Choosing moments to bound the energy of a C₁₂H₁₀ hydrocarbon with one square and one pentagon in the Hubbard model

The molecule is C₁₂H₁₀, with the SMILES C=CC=C1C=CC=C1C1=CC=C1. Its 12 carbons, numbered in that order, have one π orbital each, and the 13 bonds are 1–2–…–12, 4–8 and 9–12. The Hamiltonian is H = −Σ tᵢⱼhᵢⱼ + U Σ nᵢ↑nᵢ↓, where hᵢⱼ = Σσ (c†ᵢσ cⱼσ + h.c.) hops along a bond. The hopping tᵢⱼ is 1.1 on 1–2, 3–4, 5–6 and 7–8, 0.9 on 2–3, 4–5, 4–8, 6–7 and 8–9, and 1 on the other bonds, with U = 2.

E₀ is the lowest energy of this finite lattice model with 12 π electrons. Which of 12 families of constraints raise a lower bound on it most?

Bounds are rounded outwards (lower ones down, upper ones up), and in the table of candidates, shares between 1.5% and 2% are rounded down. Unless stated otherwise, gaps and percentages come from the printed numbers.

The Hückel levels are −2.3316, −1.9427, −1.4846, −0.8660, −0.7872, 0 (twice), 0.3870, 1.2825, 1.6075, 1.8840 and 2.2511, so 12 free electrons leave an open shell, with two in the two orbitals at 0, at a total of −14.82. With the interaction, the best determinant found, which breaks spin symmetry with |n↑ − n↓| up to 0.65, gives E₀ ≤ −9.351, and a Lanczos vector of spin 0 over 853,776 determinants gives E₀ ≤ −10.104. Their difference, 0.753, serves as the correlation energy.

A ground state makes the matrix ⟨A†B⟩ positive semidefinite for A, B in any list of operators, and has ⟨A†(Σnᵢ − 12)⟩ = 0, so the least ⟨H⟩ under these conditions is a lower bound. The first list has 1, cᵢσ, nᵢ, nᵢ↑nᵢ↓, cᵢ↑cᵢ↓, the spins Sᵢ and their adjoints. Averaging over spin rotations and the symmetry (10↔12) leaves 413 unknown moments, and the bound is −14.778. No state has the optimal moments found. They make atom 2 empty, single and double with probabilities p₀ = 0.000, p₁ = 1.000 and p₂ = 0.000, for which Cauchy–Schwarz limits √(⟨h₁₂⟩² + ⟨h₂₃⟩²) to √(8p₁)(√p₀ + √p₂) = 0.00, yet they have √(1.787² + 0.863²) = 1.98.

At atom 4 the equations of motion are
  [c₄↑, H] = −1.1c₃↑ − 0.9c₅↑ − 0.9c₈↑ + 2n₄↓c₄↑,
  [n₄↓c₄↑, H] = 2n₄↓c₄↑ − 1.1(n₄↓c₃↑ − S⁻₄c₃↓ + c†₃↓c₄↑c₄↓) − 0.9(n₄↓c₅↑ − S⁻₄c₅↓ + c†₅↓c₄↑c₄↓) − 0.9(n₄↓c₈↑ − S⁻₄c₈↓ + c†₈↓c₄↑c₄↓).
They suggest some of these 12 candidates, each taken together with adjoints, spin-rotated images and i ↔ j:
- Hubbard operators: nᵢ↓cᵢ↑ on the 12 atoms
- singlet pairs: cᵢ↑cⱼ↓ − cᵢ↓cⱼ↑ on the 13 bonds
- triplet pairs: cᵢ↑cⱼ↑ on the 13 bonds
- spin-dressed electrons: Sᶻᵢcⱼ↑ + S⁻ᵢcⱼ↓ on the 13 bonds
- charge-dressed electrons: nᵢcⱼ↑ on the 13 bonds
- pair-dressed holes: c†ⱼ↓cᵢ↑cᵢ↓ on the 13 bonds
- exchange operators: Sᵢ·Sⱼ on the 13 bonds
- distant spin dressings: Sᶻᵢcₖ↑ + S⁻ᵢcₖ↓ on the 15 pairs i, k two bonds apart
- distant pair dressings: c†ₖ↓cᵢ↑cᵢ↓ on the 15 pairs i, k two bonds apart
- two-site density matrices: ρ ⪰ 0 on the 13 bonds
- three-site density matrices: ρ ⪰ 0 on the 17 connected triples
- stationarity conditions: ⟨[H, A†B]⟩ = 0, true of any eigenstate, for A and B of the form cᵢ↑ or nᵢ↓cᵢ↑

Each round tries every candidate left. The table gives the share of the remaining gap that it closes, and the best is kept. A row ends when its family is kept, and too large means over 3500 moments. We stop after five rounds. Figures for sets whose bounds aren't printed use unrounded values.

candidate | round 1 | round 2 | round 3 | round 4 | round 5
Hubbard operators | 85%
singlet pairs | 43% | 0% | 0% | 0% | 1.8%
triplet pairs | 0% | 0% | 0% | 0% | 0%
spin-dressed electrons | 0% | 62%
charge-dressed electrons | 53% | 12% | 7% | too large | too large
pair-dressed holes | 46% | 6% | 4% | too large | too large
exchange operators | 0% | 0% | 0% | 0% | 0%
distant spin dressings | 0% | 51% | 48%
distant pair dressings | 1% | 11% | 6% | too large | too large
two-site density matrices | 33% | 0% | 0.2% | 0.1% | 0%
three-site density matrices | 65% | 34% | 22% | 11%
stationarity conditions | 0% | <0.1% | 1% | 1% | 5%

round | added | moments | largest block | seconds for the kept set | E₀ ≥ | gap/correlation energy
1 | Hubbard operators | 580 | 22 | 0.3 | −10.821 | 95%
2 | spin-dressed electrons | 1201 | 44 | 1.8 | −10.379 | 37%
3 | distant spin dressings | 2427 | 71 | 12 | −10.246 | 19%
4 | three-site density matrices | 3182 | 71 | 28 | −10.230 | 17%
5 | stationarity conditions | 3312 | 71 | 38 | −10.224 | 16%

The spin-dressed electrons work together with the Hubbard operators: they raise the bound by under 0.001 in round 1, but by 0.442 in round 2. Once the Hubbard operators are in, the gain from three-site density matrices falls from 3.055 to 0.243. Leaving one family out of the final set multiplies its gap by 3.7 (Hubbard operators), 2.3 (spin-dressed electrons), 1.67 (distant spin dressings), 1.17 (three-site density matrices) and 1.05 (stationarity conditions).

Here are some uncertified moments of the optima found, beside the symmetry-averaged trial state's. Spin correlations are left out where the energy needn't fix them yet.

moment | round 1 | round 2 | round 5 | trial state
⟨n₁⟩ | 0.997 | 0.979 | 0.980 | 0.973
⟨n₂⟩ | 0.999 | 0.988 | 0.992 | 0.990
⟨n₃⟩ | 0.974 | 0.952 | 0.944 | 0.929
⟨n₄⟩ | 1.011 | 1.002 | 0.997 | 0.996
⟨n₅⟩ | 1.010 | 1.032 | 1.028 | 1.036
⟨n₆⟩ | 1.010 | 1.024 | 1.019 | 1.022
⟨n₇⟩ | 1.006 | 1.031 | 1.032 | 1.029
⟨n₁↑n₁↓⟩ | 0.121 | 0.129 | 0.137 | 0.139
⟨n₂↑n₂↓⟩ | 0.158 | 0.161 | 0.163 | 0.164
⟨n₃↑n₃↓⟩ | 0.121 | 0.131 | 0.135 | 0.141
⟨n₄↑n₄↓⟩ | 0.161 | 0.174 | 0.173 | 0.182
⟨n₅↑n₅↓⟩ | 0.140 | 0.171 | 0.172 | 0.188
⟨n₆↑n₆↓⟩ | 0.152 | 0.174 | 0.174 | 0.185
⟨n₇↑n₇↓⟩ | 0.132 | 0.168 | 0.171 | 0.184
⟨h₁₂⟩ | 1.600 | 1.637 | 1.667 | 1.687
⟨h₂₃⟩ | 0.904 | 0.841 | 0.777 | 0.757
⟨h₃₄⟩ | 1.331 | 1.415 | 1.467 | 1.518
⟨h₄₅⟩ | 0.861 | 0.818 | 0.775 | 0.719
⟨h₄₈⟩ | 0.735 | 0.694 | 0.632 | 0.637
⟨h₅₆⟩ | 1.405 | 1.453 | 1.483 | 1.563
⟨h₆₇⟩ | 0.990 | 0.942 | 0.893 | 0.818
⟨S₁·S₂⟩ | – | −0.438 | −0.442 | −0.447
⟨S₂·S₃⟩ | – | −0.151 | −0.107 | −0.088
⟨S₃·S₄⟩ | – | −0.337 | −0.345 | −0.344
⟨S₄·S₅⟩ | – | −0.144 | −0.107 | −0.074
⟨S₄·S₈⟩ | – | −0.084 | −0.052 | −0.051
⟨S₅·S₆⟩ | – | −0.355 | −0.357 | −0.374

With the multipliers checked in interval arithmetic, the families kept give −10.224 ≤ E₀ ≤ −10.104. For other values of U, here is the bracket with the first list and Hubbard operators, and the share of it that one more family closes.

U | 1 | 4 | 8 | 16
E₀ ≤ | −12.228 | −7.118 | −4.204 | −2.228
E₀ ≥ | −12.583 | −8.291 | −5.418 | −3.055
singlet pairs | 0% | 0% | 0% | 0%
triplet pairs | 0% | 0% | 0% | 0%
spin-dressed electrons | 61% | 62% | 64% | 68%
charge-dressed electrons | 8% | 15% | 18% | 16%
pair-dressed holes | 5% | 6% | 5% | 2%
exchange operators | 0% | 0% | 0% | 0%
distant spin dressings | 57% | 42% | 29% | 14%
distant pair dressings | 19% | 5% | 1% | 0.1%
two-site density matrices | 0% | 0% | 0% | 0%
three-site density matrices | 31% | 39% | 46% | 52%
stationarity conditions | <0.1% | 0% | 0% | 0%